A sum of squares for a cluster–Ising model on an open chain of three sites

Each site has a spin ½ with Pauli matrices X, Y, Z, and a string is a product of these. Enclose the lowest eigenvalue E₀ of
  (a) H = −4X₁Z₂ − 2Z₁X₂Z₃ − 4Z₂X₃ + 3Z₁Z₂ + 3Z₂Z₃
  (b) H = −4X₁Z₂ − 4Z₁X₂Z₃ − 4Z₂X₃ + Z₁Z₂ + Z₂Z₃
  (c) H = −X₁Z₂ − Z₁X₂Z₃ − Z₂X₃ − X₁X₂ − X₂X₃
  (d) H = −3X₁Z₂ − 2Z₁X₂Z₃ − 3Z₂X₃ − 3X₁X₂ − 3X₂X₃

Bounds are rounded outwards (lower ones down, upper ones up). Percentages come from the rounded numbers as printed.

(a) Giving each term its own lowest eigenvalue, E₀ ≥ −16. The aim is to write the energy as a constant plus squares A†A, whose means cannot be negative. H is unchanged by the site permutation (1 3). Average the ground state over the group that this generates, and write ≃ between operators that then have equal means. Then H ≃ −8X₁Z₂ − 2Z₁X₂Z₃ + 6Z₁Z₂. In A†A, two strings with real coefficients leave a cross term only if they commute, and a relative factor i reverses that. Take
  A₁ = 2Z₂ + X₃ − 8iY₁X₂Z₃ − 12iZ₁Y₂Z₃ + 6X₂Z₃
    A₁†A₁ = 249 + 4Z₂X₃ + 32Y₁Y₂Z₃ − 48Z₁X₂Z₃ − 16Y₁X₂Y₃ − 24Z₁Y₂Y₃ − 192X₁Z₂ + 144Z₁Z₂ ≃ 249 − 188X₁Z₂ + 8Y₁Y₂Z₃ − 48Z₁X₂Z₃ − 16Y₁X₂Y₃ + 144Z₁Z₂
Let W = A₁†A₁, and compare it with the energy term by term:
operator | coefficient in W | in 24H
X₁Z₂ | −188 | −192
Z₁X₂Z₃ | −48 | −48
Z₁Z₂ | 144 | 144
Y₁Y₂Z₃ | 8 | 0
Y₁X₂Y₃ | −16 | 0
1 | 249 | 0
So 24H ≃ W − 249 − 4X₁Z₂ − 8Y₁Y₂Z₃ + 16Y₁X₂Y₃. As ⟨W⟩ ≥ 0 and no string's mean exceeds 1 in size, E₀ ≥ (−249 − 4 − 8 − 16)/24 = −277/24 ≥ −11.5417.

For an upper bound, take the state (unnormalized, with Z = 1 on ↑):
  2|↑↑↑⟩ + 3|↑↑↓⟩ + 5|↑↓↑⟩ − 3|↑↓↓⟩ + 3|↓↑↑⟩ + 5|↓↑↓⟩ − 3|↓↓↑⟩ + 2|↓↓↓⟩ on sites 1, 2 and 3, with ⟨X₁Z₂⟩ = ⟨Z₂X₃⟩ = 42/47, ⟨Z₁Z₂⟩ = ⟨Z₂Z₃⟩ = −21/47, ⟨Z₁X₂Z₃⟩ = 38/47
This gives ⟨H⟩ = −4·(42/47) − 2·(38/47) − 4·(42/47) + 3·(−21/47) + 3·(−21/47) = −538/47 ≤ −11.4468.

Hence −11.5417 ≤ E₀ ≤ −11.4468, a gap of 0.83% of the trial energy's depth below the spectrum's mean (at 0). Numerically (uncertified) E₀ ≈ −11.4495, so the lower bound has 97% of the slack.

(b) Term by term, E₀ ≥ −14. Average as before. Then H ≃ −8X₁Z₂ − 4Z₁X₂Z₃ + 2Z₁Z₂. Take
  A₁ = 2 − 6Z₁X₂Z₃ + iZ₁Y₂ + 4Z₁Y₂Y₃
    A₁†A₁ = 57 − 24Z₁X₂Z₃ + 16Z₁Y₂Y₃ + 12Z₂Z₃ − 48Z₂X₃ ≃ 57 − 24Z₁X₂Z₃ + 16Y₁Y₂Z₃ + 12Z₁Z₂ − 48X₁Z₂
Let W = A₁†A₁:
operator | in W | in 6H
X₁Z₂ | −48 | −48
Z₁X₂Z₃ | −24 | −24
Z₁Z₂ | 12 | 12
Y₁Y₂Z₃ | 16 | 0
1 | 57 | 0
So 6H ≃ W − 57 − 16Y₁Y₂Z₃. Thus E₀ ≥ (−57 − 16)/6 = −73/6 ≥ −12.1667.

For an upper bound, take the state:
  5|↑↑↑⟩ + 6|↑↑↓⟩ + 7|↑↓↑⟩ − 6|↑↓↓⟩ + 6|↓↑↑⟩ + 7|↓↑↓⟩ − 6|↓↓↑⟩ + 5|↓↓↓⟩ on sites 1, 2 and 3, with ⟨X₁Z₂⟩ = ⟨Z₂X₃⟩ = 72/73, ⟨Z₁Z₂⟩ = ⟨Z₂Z₃⟩ = −12/73, ⟨Z₁X₂Z₃⟩ = 71/73
This gives ⟨H⟩ = −4·(72/73) − 4·(71/73) − 4·(72/73) − 12/73 − 12/73 = −884/73 ≤ −12.1095.

Hence −12.1667 ≤ E₀ ≤ −12.1095, a gap of 0.47% of the trial energy's depth below the spectrum's mean (at 0). Numerically E₀ ≈ −12.1250, so the lower bound has 73% of the slack.

(c) Term by term, E₀ ≥ −5. Average as before. Then H ≃ −2X₁Z₂ − Z₁X₂Z₃ − 2X₁X₂. Take
  A₁ = 2 − 4Z₂X₃ + 2iX₁Y₂X₃ + Z₁Y₂Y₃
    A₁†A₁ = 25 − 16Z₂X₃ + 4Z₁Y₂Y₃ − 16X₁X₂ − 8Z₁X₂Z₃ ≃ 25 − 16X₁Z₂ + 4Y₁Y₂Z₃ − 16X₁X₂ − 8Z₁X₂Z₃
Let W = A₁†A₁:
operator | in W | in 8H
X₁Z₂ | −16 | −16
Z₁X₂Z₃ | −8 | −8
X₁X₂ | −16 | −16
Y₁Y₂Z₃ | 4 | 0
1 | 25 | 0
So 8H ≃ W − 25 − 4Y₁Y₂Z₃. Thus E₀ ≥ (−25 − 4)/8 = −29/8 = −3.625.

For an upper bound, take the state:
  |↑↑↑⟩ + 2|↑↑↓⟩ + 2|↑↓↑⟩ − |↑↓↓⟩ + 2|↓↑↑⟩ + |↓↑↓⟩ − |↓↓↑⟩ + 2|↓↓↓⟩ on sites 1, 2 and 3, with ⟨X₁X₂⟩ = ⟨X₂X₃⟩ = 3/5, ⟨X₁Z₂⟩ = ⟨Z₂X₃⟩ = ⟨Z₁X₂Z₃⟩ = 4/5
This gives ⟨H⟩ = −4/5 − 4/5 − 4/5 − 3/5 − 3/5 = −18/5 = −3.6.

Hence −3.625 ≤ E₀ ≤ −3.6, a gap of 0.69% of the trial energy's depth below the spectrum's mean (at 0). Numerically E₀ ≈ −3.6056, so the lower bound has 78% of the slack.

(d) Term by term, E₀ ≥ −14. Average as before. Then H ≃ −6X₁Z₂ − 2Z₁X₂Z₃ − 6X₁X₂. Take
  A₁ = 5X₁Z₂ − 5X₂X₃ − iZ₁Y₃ − 6iX₁Y₂X₃ − Y₁Y₂Z₃
    A₁†A₁ = 88 − 60X₂X₃ − 20Z₁X₂Z₃ − 60X₁Z₂ + 12Y₁Y₂Z₃ ≃ 88 − 60X₁X₂ − 20Z₁X₂Z₃ − 60X₁Z₂ + 12Y₁Y₂Z₃
Let W = A₁†A₁:
operator | in W | in 10H
X₁Z₂ | −60 | −60
Z₁X₂Z₃ | −20 | −20
X₁X₂ | −60 | −60
Y₁Y₂Z₃ | 12 | 0
1 | 88 | 0
So 10H ≃ W − 88 − 12Y₁Y₂Z₃. Thus E₀ ≥ (−88 − 12)/10 = −10.

For an upper bound, take the state:
  |↑↑↑⟩ + 2|↑↑↓⟩ + 2|↑↓↑⟩ − |↑↓↓⟩ + 2|↓↑↑⟩ + |↓↑↓⟩ − |↓↓↑⟩ + 2|↓↓↓⟩ on sites 1, 2 and 3, with ⟨X₁X₂⟩ = ⟨X₂X₃⟩ = 3/5, ⟨X₁Z₂⟩ = ⟨Z₂X₃⟩ = ⟨Z₁X₂Z₃⟩ = 4/5
This gives ⟨H⟩ = −3·(4/5) − 2·(4/5) − 3·(4/5) − 3·(3/5) − 3·(3/5) = −10. The bounds meet, so E₀ = −10.